Dipole sum rules for the m = 2 state of planar hydrogen, and the bounds that they give

In atomic units and the continuum, H = −½∇² − 1/r in the plane, and ψ is its nodeless state with m = 2, of energy E = −2/25. The operator W = x + iy raises its angular momentum by 1. Let w be the weights of the normalized Wψ on the levels of H, continuum included, and ω their energies above E, in units of 2|E|. From the sums t_k = Σw/ωᵏ, bound the weight w₁ of the lowest line; and the weight C in the continuum. Bounds are rounded outwards. Widths are taken from the printed bounds; other table entries, intermediate steps and diagnostics use unrounded values.

With s = 2r/5, the reduced radial function of Wψ is g = s^(7/2) e⁻ˢ, with the moments ⟨s⁻²⟩ = 2/21, ⟨s⁻¹⟩ = 2/7, ⟨s⟩ = 4, ⟨s²⟩ = 18 and ⟨s³⟩ = 90. In its channel, K = (H − E)/(2|E|) acts as K sʲg = [(j + 1)sʲ⁻¹ − ½j(j + 6)sʲ⁻²]g. Its lowest levels are ω₁ = ½(1 − (5/7)²) = 12/49 and ω₂ = ½(1 − (5/9)²) = 28/81, and the continuum starts at ½. Since Kg = g/s, t₋₁ = 2/7 and t₋₂ = 2/21.

Inverse powers stay polynomial (Dalgarno–Lewis). Matching from the top power down gives K⁻¹g = (7/4 + s/2)g, K⁻²g = (259/48 + 37s/24 + s²/6)g and K⁻³g = (11095/576 + 1585s/288 + 101s²/144 + s³/24)g. So t₁ = 7/4 + 2 = 15/4, t₂ = ‖K⁻¹g‖²/‖g‖² = 49/16 + 7 + 9/2 = 233/16, and likewise t₃ = 11069/192, t₄ = 531809/2304 and t₅ = 25727093/27648. All sums to t₁₈ take 33 ms in exact arithmetic. They are moments in u = 1/ω, which lies between 0 and 49/12. Gauss's rule with k free nodes matches 2k moments, and Radau's, with one more node fixed, matches 2k + 1. If a function's next derivative keeps one sign, so does the error of either.

Under the weights w, u has mean 15/4 and variance 233/16 − (15/4)² = 1/2. Cantelli's inequality limits the line at u₁ = 49/12 to w₁ ≤ (1/2)/(1/2 + (1/3)²) = 9/11 ≈ 0.8182. Every other state has u ≤ u₂ = 81/28, where u(u − u₂) ≤ 0. So w₁ ≥ (t₂ − u₂t₁)/(u₁(u₁ − u₂)) = (26/7)/(175/36) = 936/1225 ≈ 0.7640. Higher rungs use the best p(u)² of degree 2k from above, and u(u − u₂)p(u)² from below.
k | last sum used | lower | upper | width/w₁
1 | t₂ | 0.764 | 0.819 | 6.9%
2 | t₄ | 0.7967 | 0.8001 | 0.43%
3 | t₆ | 0.79814 | 0.79836 | 0.028%
4 | t₈ | 0.798219 | 0.798233 | 0.0018%
5 | t₁₀ | 0.79822300 | 0.79822374 | 9.3×10⁻⁵%
The closed-form spectrum gives w₁ = 0.798223 to six digits (uncertified).

The continuum is u ≤ 2. By Cantelli, C ≤ (1/2)/(1/2 + (7/4)²) = 8/57 ≈ 0.1404. With k = 2, the rule that has a node at 2 puts the rounded weights 0.1398 at 2.000, 0.8602 at 4.034 and 3×10⁻⁵ at 12.55 (a node may lie outside the spectrum). Its weight below 2, without and with that node, encloses C (Chebyshev–Markov–Stieltjes). The width is that node's weight.
k | last sum used | lower | upper | width/C
1 | t₂ | 0 | 0.141 | 331%
2 | t₄ | 0 | 0.140 | 328%
3 | t₆ | 0.0124 | 0.0848 | 170%
4 | t₈ | 0.0149 | 0.0806 | 154%
5 | t₁₀ | 0.0190 | 0.0735 | 128%
6 | t₁₂ | 0.0249 | 0.0630 | 89%
The closed-form spectrum gives C = 0.0426433 to six digits (uncertified).